14 bosons in a tilted double well with attraction: bounds from sums of squares

14 bosons share two modes, with hopping 10, energy offset 1.5 and on-site interaction U = −1. S_z is half the population difference, and a constant is dropped. On the 15 states of S = 7, with [S_x, S_y] = iS_z,
H = −S_z² − 20 S_x + 1.5 S_z.
Bound the lowest eigenvalue E.

Bounds are rounded outwards (lower ones down, upper ones up). Gaps and percentages come from the printed numbers, unless stated otherwise.

A coherent state along the unit vector n has ⟨S_x²⟩ = 45.5 n_x² + 3.5, so ⟨H⟩ = −45.5 n_z² − 140 n_x + 10.5 n_z − 3.5. At n = (√0.96, 0, −0.2), E ≤ −144.591. At the unrounded minimum the curvatures of ⟨H⟩/S are 7.9525 and 20.421, so harmonic fluctuations would lower its −144.5916 by (√20.421 − √7.9525)²/4, to −145.3132 (uncertified). With m the projection on the unrounded best n, the states m = 6 and 5 lie 14.2 and 29.3 above m = 7, and |⟨7|H|5⟩| ≈ 4.57. Mixing m ≥ 5 gives E ≤ −145.2919, m ≥ 3 gives E ≤ −145.3340 and m ≥ −1 gives E ≤ −145.3364.

Berezin–Lieb. H is an integral over coherent-state projectors, which resolve the identity, of a function found by S_x → 8 n_x and S_x² → 8·8.5 n_x² − 4. So E is at least that function's minimum on the sphere. The function is −68 n_z² − 160 n_x + 12 n_z + 4. Adding 85 (n² − 1) and completing squares, E ≥ 4 − 85 − 80²/85 − 6²/17 ≥ −158.412.

Real squares. Adding 1.38 times the Casimir S_x² + S_y² + S_z² = 56 gives H + 77.28 = 1.38 S_x² + 1.38 S_y² + 0.38 S_z² − 20 S_x + 1.5 S_z. Completing each square, E ≥ −77.28 − 10²/1.38 − 0.75²/0.38 ≥ −151.225. Equality would need the sharp values S_x ≈ 7.25, S_y = 0 and S_z ≈ −1.97, against ΔS_y ΔS_z ≥ |⟨S_x⟩|/2 ≈ 3.625.

Complex squares are positive too, and bring in the commutators:
A = 1.42 S_x − 0.46 iS_y − 9.635, A†A = 2.0164 S_x² + 0.2116 S_y² − 27.3634 S_x + 0.6532 S_z + 92.833225,
B = 0.42 S_z − 0.73 iS_y + 0.52, B†B = 0.5329 S_y² + 0.1764 S_z² − 0.3066 S_x + 0.4368 S_z + 0.2704.
With 1.42 times the Casimir,
H + 79.52 = 1.42 S_x² + 1.42 S_y² + 0.42 S_z² − 20 S_x + 1.5 S_z = A†A/1.42 + B†B/0.42 + r S_y² − 9.635²/1.42 − 0.52²/0.42,
where r = 1.42 − 0.46²/1.42 − 0.73²/0.42 ≈ 0.0022 > 0. So E ≥ −79.52 − 9.635²/1.42 − 0.52²/0.42 ≥ −145.540.

Diagonalization gives E ≤ −145.336482, which is about 0.745 below the best coherent state's −144.5916. Gaps are shares of that 0.745. The ground state's unrounded moments give ⟨A†A/1.42⟩ ≈ 0.15, ⟨B†B/0.42⟩ ≈ 0.050 and ⟨r S_y²⟩ ≈ 0.0048. The harmonic estimate is too high by 3.1%. The best sums of squares of polynomials of degree d in the spin give these bounds, beside the (uncertified) moments of their dual solutions. Each row has its own certificate, which isn't printed, so d = 1 can beat the rounded squares above.
d | operators | E ≥ | gap | ⟨S_x²⟩ | ⟨S_y²⟩ | ⟨S_z²⟩ | ⟨S_x⟩ | ⟨S_z⟩ | time
1 | 4 | −145.534240 | 27% | 46.53 | 1.95 | 7.52 | 6.81 | −1.26 | 30 ms
2 | 9 | −145.336486 | 0.00054% | 46.82 | 2.23 | 6.95 | 6.82 | −1.31 | 70 ms
exact | – | −145.336483 | – | 46.82 | 2.23 | 6.95 | 6.82 | −1.31 | –

For other spins, with the linear terms multiplied by S/7, the energy, that scale and each method's gap are below. The row S = 7 uses the figures above, and the others unrounded ones.
S | E ≤ | scale | Berezin–Lieb | real squares | d = 1 | d = 2
7/2 | −37.315 | 0.325 | 2069% | 879% | 59% | ≤0.01%
7 | −145.336 | 0.745 | 1755% | 790% | 27% | 0.00054%
14 | −573.259 | 1.59 | 1641% | 754% | 12% | ≤0.01%
28 | −2276.623 | 3.27 | 1594% | 740% | 6.0% | ≤0.01%